Sums of squares for a spin-½ chain of period two with XXZ, ZYY, YY and X terms

Each cell n ∈ ℤ has two spins ½, with Pauli matrices (Xₙ, Yₙ, Zₙ) and (X′ₙ, Y′ₙ, Z′ₙ), and

H = Σₙ [X′ₙXₙ₊₁Z′ₙ₊₁ + 1.5 ZₙY′ₙYₙ₊₁ + 0.5 Y′ₙYₙ₊₁ + 0.25 X′ₙ].

Bound the ground-state energy per cell, e, by writing H as a constant plus squares.

Bounds are rounded outwards (lower ones down, upper ones up). Gaps come from the printed numbers, unless stated otherwise.

Term by term, e ≥ −3.25. Anticommuting terms do better, with a term shared among its translates where that helps: (X′₁X₂Z′₂ + 0.5Y′₂Y₃ + 0.25X′₂)² = 1.3125 and (0.75Z₁Y′₁Y₂ + 0.75Z₂Y′₂Y₃)² = 1.125, so e ≥ −√1.3125 − √1.125 ≥ −2.207.

A square A†A has a nonnegative mean, and a Pauli string's lies in [−1, 1]. Write ≃ for equality once summed over translates.
A = 3 + 2Z₁Y′₁Y₂ + 2Z₂Y′₂Y₃ has A†A = 17 + 12Z₁Y′₁Y₂ + 12Z₂Y′₂Y₃ ≃ 17 + 24Z₁Y′₁Y₂.
B = 5 + X′₂ + 2Y′₂Y₃ + 4X′₁X₂Z′₂ has B†B = 46 + 10X′₂ + 20Y′₂Y₃ + 40X′₁X₂Z′₂ ≃ 46 + 10X′₁ + 20Y′₁Y₂ + 40X′₁X₂Z′₂.
The summand of H is then ≃ 0.0625 A†A + 0.025 B†B − 2.2125, so e ≥ −2.2125. That does no better than the anticommuting sets.

Matrix-product states of bond dimension χ give e ≤ −1.845 (χ = 2), −1.885 (χ = 4) and −1.887 (χ = 8 to 32). From its unrounded means, the best has ⟨A†A⟩ = 2.2 and ⟨B†B⟩ = 7.48. With their weights these contribute 0.138 + 0.187 = 0.325, which up to rounding is its excess over −2.2125. The best product state found has −1.150, which puts the correlation energy at about 0.737. Gaps to −1.887 below are fractions of that.

A semidefinite program finds the best squares built from all strings, of limited length, in a window of sites (ordered 1, 1′, 2, …), with leftover terms of H bounded by their size:

most factors | most sites spanned | window | strings | e ≥ | gap | time
1 | 1 | 4 | 13 | −3.060 | 159% | 0.02 s
1 | 1 | 12 | 37 | −3.060 | 159% | 0.03 s
2 | 2 | 4 | 40 | −2.634 | 101% | 0.03 s
2 | 2 | 10 | 112 | −2.180 | 40% | 0.2 s
2 | 3 | 6 | 100 | −2.259 | 50% | 0.1 s
3 | 3 | 4 | 112 | −2.563 | 92% | 0.08 s
3 | 3 | 6 | 208 | −1.988 | 14% | 0.9 s
2 | 3 | 10 | 184 | −2.164 | 38% | 1 s
3 | 4 | 6 | 397 | −1.957 | 9.5% | 5 s

So −1.957 ≤ e ≤ −1.887. The lower bound comes from the row (3, 4, 6), by a separate certificate that is not printed. The row (2, 2, 10) falls from −2.180 to −2.575 when the squares may not use X′ₙYₙ₊₁ anywhere, −2.559 without ZₙZ′ₙ, −2.297 without X′ₙXₙ₊₁, −2.292 without Z′ₙ and −2.196 without ZₙY′ₙ. Dropping Yₙ, Xₙ or Y′ₙ alone widens its unrounded gap by under 2%. Other strings, which it uses no more than these, were not tested.

uncertified mean | best row's optimum | trial state
X′ₙXₙ₊₁Z′ₙ₊₁ | −0.659 | −0.608
ZₙY′ₙYₙ₊₁ | −0.664 | −0.617
Y′ₙYₙ₊₁ | −0.487 | −0.597
X′ₙ | −0.235 | −0.224